A quantum dot of 17 unit cubes in three layers

Layer 1:
· · · ·
A · · ·
B C D ·

Layer 2:
· E · ·
F G H ·
I J K L

Layer 3:
· · · ·
M N O ·
· P Q ·

Layers are stacked along z, with x to the right and y up the page. Bound the lowest eigenvalue λ of the continuum −∇² in the union of A to Q, with ψ = 0 on its surface. Which shared faces matter most to the lower bound?

Bounds are rounded outwards (lower ones down, upper ones up). Gaps and losses come from the printed bounds.

Enlarging the dot lowers λ, so the enclosing 4×3×3 box gives λ ≥ π²(1/16 + 1/9 + 1/9) ≥ 2.810. The ball of the same volume 17, with a radius just under 1.5951, lies lower too (Faber–Krahn), so λ ≥ π²/1.5951² ≥ 3.879. Along a wall-to-wall chord of length ℓ, the kinetic energy is at least π²/ℓ² per unit probability. Summed over the axis-parallel chords through a point, 1/ℓ² is 1/16 + 1/9 + 1/9 = 41/144 in J; 1/16 + 1/9 + 1/4 = 61/144 in K; 1/9 + 1/9 + 1/4 = 17/36 in F and G; 1/16 + 1/4 + 1/4 = 9/16 in I; 1/9 + 1/4 + 1/4 = 11/18 in B, H, N, O, P and Q; 1/9 + 1/9 + 1 = 11/9 in C, D and M; and no less in A, E and L. So λ ≥ 41π²/144 ≥ 2.810.

A plane section, which costs at least its own lowest level (certified separately), can replace two of the chords. Each cube then pays for its section and for the chord normal to it.

normal | sections and their lower bounds | a cheapest cube | λ ≥
x | CEGJNP 4.47; ABFIM, DHKOQ 4.69; L 19.73 | J: 4.47 + π²/16 | 5.08
y | BCDIJKLPQ 2.57; AFGHMNO 3.47; E 19.73 | J: 2.57 + π²/9 | 3.66
z | EFGHIJKL 3.21; MNOPQ 4.69; ABCD 9.35 | F: 3.21 + π²/9 | 4.30

The inscribed 2×2×2 box GHJKNOPQ gives λ ≤ 3π²/4 ≤ 7.403. A better trial state mixes the normalized ground states of four boxes, each extended by zero: u₁ on GHJKNOPQ (2×2×2, level 7.403), u₂ on BCDIJK (3×1×2, level 13.44), u₃ on FGHIJK (3×2×1, level 13.44) and u₄ on FGHMNO (3×1×2, level 13.44). Where they overlap, (∫uᵢuⱼ, ∫∇uᵢ·∇uⱼ) is (0.154, 0.170) for u₁u₂; (0.486, 2.94) for u₁u₃ and u₁u₄; (0.360, 2.18) for u₂u₃ and u₃u₄. These are rounded to the safe side, and ψ = 10u₁ + 2u₂ + u₃ + u₄ has ∫ψ² ≥ 133.76 and ∫|∇ψ|² ≤ 958.42, so λ ≤ 7.166.

Hersch's method gives each shared face its own number p, and adds p∫ψ² over that face to the energy on one side and −p∫ψ² on the other, which changes nothing in total. Each cube then separates into intervals with these Robin coefficients at their ends (∞ at walls), and λ is at least the lowest cube's level. The table gives each interval's two coefficients and its ground state, with rounded constants and coordinates measured within the cube, and adds up the exact levels, each rounded down.

cube | x ends: ground state | y | z | level ≥
A | (∞, ∞): sin(πx) | (−1.1, ∞): sinh(0.553(1−y)) | (∞, −2): sinh(1.92z) | 9.86 − 0.31 − 3.67 = 5.88
B | (∞, 0.3): sin(1.74x) | (∞, 1.1): sin(2.06y) | (∞, −1.4): sinh(1.14z) | 3.03 + 4.24 − 1.31 = 5.96
C | (−0.3, 0.2): cosh(0.407(1−x) + 0.54) | (∞, ∞): sin(πy) | (∞, −2): sinh(1.92z) | −0.17 + 9.86 − 3.67 = 6.02
D | (−0.2, ∞): sin(1.43(1−x)) | (∞, ∞): sin(πy) | (∞, −2.4): sinh(2.36z) | 2.05 + 9.86 − 5.56 = 6.35
E | (∞, ∞): sin(πx) | (−3.7, ∞): sinh(3.70(1−y)) | (∞, ∞): sin(πz) | 9.86 − 13.66 + 9.86 = 6.06
F | (∞, −0.9): sin(0.542x) | (0.4, ∞): sin(1.79(1−y)) | (2, 1.2): cos(1.56z − 0.91) | 0.29 + 3.20 + 2.44 = 5.93
G | (0.9, 0.5): cos(1.11x − 0.68) | (−0.2, 3.7): sin(1.10(1−y) + 0.29) | (∞, 0.6): sin(1.88z) | 1.22 + 1.21 + 3.53 = 5.96
H | (−0.5, ∞): sin(1.17(1−x)) | (−0.4, ∞): sin(1.26(1−y)) | (∞, 0.3): sin(1.74z) | 1.35 + 1.59 + 3.03 = 5.97
I | (∞, −1.1): sinh(0.553x) | (∞, −0.4): sin(1.26y) | (1.4, ∞): sin(2.15(1−z)) | −0.31 + 1.59 + 4.61 = 5.89
J | (1.1, 0.3): cos(1.07x − 0.80) | (∞, 0.2): sin(1.69y) | (2, 0.6): cos(1.38z − 0.97) | 1.14 + 2.85 + 1.89 = 5.88
K | (−0.3, 3.7): sin(1.02(1−x) + 0.27) | (∞, 0.4): sin(1.79y) | (2.4, 0.3): sin(1.30z + 0.50) | 1.03 + 3.20 + 1.69 = 5.92
L | (−3.7, ∞): sinh(3.70(1−x)) | (∞, ∞): sin(πy) | (∞, ∞): sin(πz) | −13.66 + 9.86 + 9.86 = 6.06
M | (∞, −1.9): sinh(1.80x) | (∞, ∞): sin(πy) | (−1.2, ∞): sinh(0.790(1−z)) | −3.24 + 9.86 − 0.63 = 5.99
N | (1.9, 0.4): cos(1.28x − 0.98) | (0.4, ∞): sin(1.79(1−y)) | (−0.6, ∞): sin(1.05(1−z)) | 1.63 + 3.20 + 1.10 = 5.93
O | (−0.4, ∞): sin(1.26(1−x)) | (0, ∞): cos(πy/2) | (−0.3, ∞): sin(1.35(1−z)) | 1.59 + 2.46 + 1.82 = 5.87
P | (∞, 0.4): sin(1.79x) | (∞, −0.4): sin(1.26y) | (−0.6, ∞): sin(1.05(1−z)) | 3.20 + 1.59 + 1.10 = 5.89
Q | (−0.4, ∞): sin(1.26(1−x)) | (∞, 0): sin(πy/2) | (−0.3, ∞): sin(1.35(1−z)) | 1.59 + 2.46 + 1.82 = 5.87

Hence λ ≥ 5.87, set by O and Q, which beats the planes' 5.08. Subdividing tightens this. Each row below uses the optimal p on its grid for the lower bound, and Rayleigh–Ritz with piecewise triquadratic functions for the upper one. Graded parts grow as 1:3:5 from both ends.

parts per side | numbers p | functions | lower | upper | gap/upper | time
1 | 26 | 55 | 5.94 | 6.64 | 11% | 10 ms
2 equal | 308 | 727 | 6.13 | 6.52 | 6.0% | 50 ms
4 equal | 2864 | 7183 | 6.29 | 6.48 | 2.9% | 0.7 s
4 graded | 2864 | 7183 | 6.34 | 6.47 | 2.0% | 0.8 s
6 graded | 10116 | 25895 | 6.395 | 6.458 | 0.98% | 11 s

The undivided cubes give 5.941 with optimal p. Here one face at a time is held at p = 0, a plain Neumann cut, and the others are re-optimized.

face | size of its best p | λ ≥ | loss
E–G | 3.72 | 5.618 | 0.323
C–J | 2.04 | 5.674 | 0.267
K–L | 3.72 | 5.764 | 0.177
D–K | 2.48 | 5.770 | 0.171
M–N | 1.90 | 5.804 | 0.137
I–J | 1.12 | 5.811 | 0.130
G–N | 0.62 | 5.815 | 0.126
F–G | 0.88 | 5.836 | 0.105
A–F | 2.01 | 5.868 | 0.073
B–I | 1.38 | 5.876 | 0.065
J–P | 0.55 | 5.881 | 0.060
F–M | 1.22 | 5.896 | 0.045
G–H | 0.48 | 5.899 | 0.042
N–P | 0.44 | 5.905 | 0.036

No other face costs more than the last row.